Certified correlations of the spin-(½, 1, 1) Heisenberg bond-alternating diamond chain

Each cell n ∈ ℤ has spins aₙ, bₙ and cₙ of lengths ½, 1 and 1 (ħ = 1), and

H = Σₙ [aₙ·bₙ + aₙ·cₙ + 0.25 (bₙ·aₙ₊₁ + cₙ·aₙ₊₁) + 1.5 bₙ·cₙ].

Bound the mean of O = bₙ·cₙ, averaged over n, in every ground state, and then other correlations.

Bounds, including those on probabilities, are rounded outwards (lower ones down, upper ones up). Widths and probabilities come from the printed bounds.

The spectrum of O runs from −2 to 1. A matrix-product state of bond dimension χ = 4 has energy at most U = −2.999999 per cell. A ground state of H is a trial state for H + tΣₙO, so if that operator's energy is at least L(t), then t⟨O⟩ ≥ L(t) − U.

For t = −0.25, that operator is the sum of the translates of

K = a₁·b₁ + a₁·c₁ + 0.25 b₁·a₂ + 0.25 c₁·a₂ + 1.25 b₁·c₁.

For total spin 0, with a₁ + b₁ of length ½ or 3/2, the matrix is [[−5/2, 0], [0, −5/2]]. The sectors of K begin at −2.5 for total spin 0, −2.5 for 1, −0.625 for 2 and 2.5 for 3. So ⟨O⟩ ≤ (−2.5 + 2.999999)/(−0.25) ≤ −1.999.

Averaged over translations, any state's density matrix on the consecutive sites a₁, b₁, c₁, a₂, b₂, c₂, a₃, b₃ (written a₁…b₃) has equal marginals on its first and last five spins. Minimizing the energy over all such matrices, at round values of t picked with hindsight from the optimization below, gives:

t | L(t) | ⟨O⟩
−0.5 | −2.12501 | ≤ −1.74997
−0.2 | −2.600001 | ≤ −1.99999
−0.1 | −2.800001 | ≤ −1.99998
1 | −5.00001 | ≥ −2.00002
2 | −7.00001 | ≥ −2.00001
5 | −13.00001 | ≥ −2.00001

With t optimized for each side, and shown rounded, the interval is as follows. Each row rests on separate certificates, which are not printed. At infinite t, H drops out, which leaves a bound on O alone, such as an end of its spectrum. Widths are fractions of the operator's spectral range.

best cluster tried of each length, by L(0) | L(0) | best t (lower, upper) | ⟨O⟩ | width | time
a₁…a₂ | −3.000001 | ∞, −0.21 | −2 to −1.99999 | 0.00033% | 0.3 s
a₁…b₂ | −3.000001 | ∞, −0.24 | −2 to −1.99999 | 0.00033% | 0.1 s
a₁…c₂ | −3.000001 | ∞, −0.24 | −2 to −1.99999 | 0.00033% | 0.2 s
a₁…a₃ | −3.000001 | ∞, −0.24 | −2 to −1.99999 | 0.00033% | 0.3 s
a₁…b₃ | −3.000001 | ∞, −0.24 | −2 to −1.99999 | 0.00033% | 0.4 s

Without any U, a₁…b₃ allows −2 to 1; with U = −1.63 (χ = 1), −2 to −0.223; with U = −2.731 (χ = 2), −2 to −1.276.

The same method bounds other means. The last two columns, from the density matrix that gives L(0) and from the trial state, are uncertified.

operator | spectral range | proved on a₁…b₃ | width | at L(0) | trial state
aₙ·bₙ | 1.5 | −0.0027 to 0.0027 | 0.36% | 0.0000 | 0.0000
bₙ·cₙ | 3 | −2 to −1.99999 | 0.00033% | −2.00000 | −2.00000
(bₙ·cₙ)² | 3 | 3.99998 to 4 | 0.00067% | 4.00000 | 4.00000
aₙ·aₙ₊₁ | 1 | −0.501 to 0.25 | 75% | −0.112 | 0.250

These averages over n have consequences. The spins aₙ and bₙ add up to ½ with mean probability 33.1 to 33.6%. The spins bₙ and cₙ are entangled for at least some n, as −1.99999 < −1, the limit for separable states. The signs of ⟨aₙ·bₙ⟩ and ⟨aₙ·aₙ₊₁⟩ stay open.